How a Zeeman field on P polarizes the rest of HPP⁺

HPP⁺ is linear, in the order H–P–P′ along z. It has P–H = 1.42 Å and P–P′ = 1.88 Å. Ĥ is the Coulomb Hamiltonian of 10 electrons (20 more are frozen) in 9 orbitals: 7σ² 8σ² 9σ² 3π⁴ of Hartree–Fock (RHF) in cc-pVDZ, and the 4 virtual combinations closest to the STO-3G space. Its rounded integrals define a finite-basis problem, not the continuum one. Energies are in Eh, with totals counted from E(RHF) = −681.697 Eh. The Fock levels are 7σ −1.185 (53% on P), 8σ −0.967 (44% on P), 9σ −0.736 (67% on P′), 3π −0.627 (56% on P), 4π −0.138 (56% on P′), 10σ −0.075 and 11σ 0.381 (49% on P). Percentages are uncertified weights of orbitals on atoms and, below, of vectors in excitations i → a of the RHF determinant (only the largest are listed).

ψ is the lowest of 1436 ¹A₁ states (in C₂v), with energy E₀. Let O_b be the valence spin S_z on atom b, in Löwdin-orthogonalized projections of the valence STO-3G functions. Adding −εO_a to Ĥ, where a is P, changes ⟨O_b⟩ by εR_b to first order. Bound R_b, first when b is P′. Bounds are rounded outwards. Widths are taken from the printed bounds; other table entries, intermediate steps and diagnostics use unrounded values.

As an exception, the self-response's ratio to the uncoupled one comes from the printed numbers. Its range is rounded outwards.

R_b = 2⟨f|K⁻¹|g⟩, where K = Ĥ − E₀, and f and g are O_aψ and O_bψ, both triplets. An untimed diagonalization, then verified, supplies ψ and the gap in K ⪰ Δ for each symmetry in which f has a part:
symmetry | states | lowest state | Δ | f consists of | ‖f‖ | ‖g‖ | ⟨f, g⟩
³A₁ | 1880 | 90% 3π → 4π | 0.145 | 52% 3π → 4π and 12% 7σ → 10σ | 0.797 | 0.7049 | −0.4911

For any x and y, with residuals r = f − Kx and s = g − Ky, J = ⟨f, y⟩ + ⟨x, s⟩ is off by ⟨r|K⁻¹|s⟩. As ‖2K⁻¹ − 1/Δ‖ ≤ 1/Δ, R_b lies in 2J + (⟨r, s⟩ ± ‖r‖‖s‖)/Δ (Barnsley–Robinson). With x = y = 0 this is (−0.4911 ± 0.7970×0.7049)/0.145 ≈ [−7.27, 0.49]. Taking x = f/ω, with f's mean excitation energy ω = 0.327, and y likewise, gives −3.6772 + (−0.4233 ± 0.6722×0.7368)/0.145 ≈ [−10.02, −3.18]. Later rows make J stationary in larger spaces: the span of O_cψ over all atoms c, or excitations of the determinant. Widths are relative to the uncertified R_b = −5.74.
x and y | dimension | ms | 2J | centre shift | ± | R_b | relative width | R_a
x = y = 0 | 0 | 9 | 0 | −3.387 | 3.874 | [−7.27, 0.49] | 135% | [0.00, 8.77]
x ∝ f, y ∝ g | 1 | 17 | −3.677 | −2.919 | 3.416 | [−10.02, −3.18] | 119% | [3.89, 10.13]
span of all O_cψ | 2 | 15 | −3.708 | −3.585 | 3.69 | [−10.99, −3.60] | 129% | [4.22, 11.47]
singles | 8 | 31 | −3.513 | −6.484 | 6.89 | [−16.89, −3.10] | 240% | [3.97, 18.57]
up to doubles | 73 | 31 | −3.608 | −6.417 | 6.793 | [−16.82, −3.23] | 237% | [4.07, 18.47]
up to triples | 373 | 33 | −5.555 | −1.225 | 1.3 | [−8.09, −5.47] | 46% | [6.18, 8.92]
up to quadruples | 972 | 69 | −5.633 | −0.757 | 0.801 | [−7.20, −5.58] | 28% | [6.26, 7.99]
up to quintuples | 1568 | 150 | −5.7339 | −0.0281 | 0.0317 | [−5.794, −5.730] | 1.1% | [6.383, 6.454]

The 2 vectors made from the correlated ψ give an interval 1.8 times narrower than the 73 excitations of the determinant.

For all atoms, beside the uncertified sum over uncoupled RHF orbitals:
b | bonds from P | ⟨f, g⟩ | uncoupled | x ∝ f, y ∝ g | span of all O_cψ | up to quintuples | first of all the trial spaces to fix the sign
P | 0 | 0.6352 | 1.411 | [3.89, 10.13] | [4.22, 11.47] | [6.383, 6.454] | x ∝ f, y ∝ g
H | 1 | −0.1440 | −0.209 | [−1.57, 0.05] | [−1.43, 0.33] | [−0.673, −0.639] | up to triples
P′ | 1 | −0.4911 | −1.202 | [−10.02, −3.18] | [−10.99, −3.60] | [−5.794, −5.730] | x ∝ f, y ∝ g

The signs provably alternate with the number of bonds. By the best bounds on R_a, the self-response is 4.52 to 4.58 times the uncoupled one.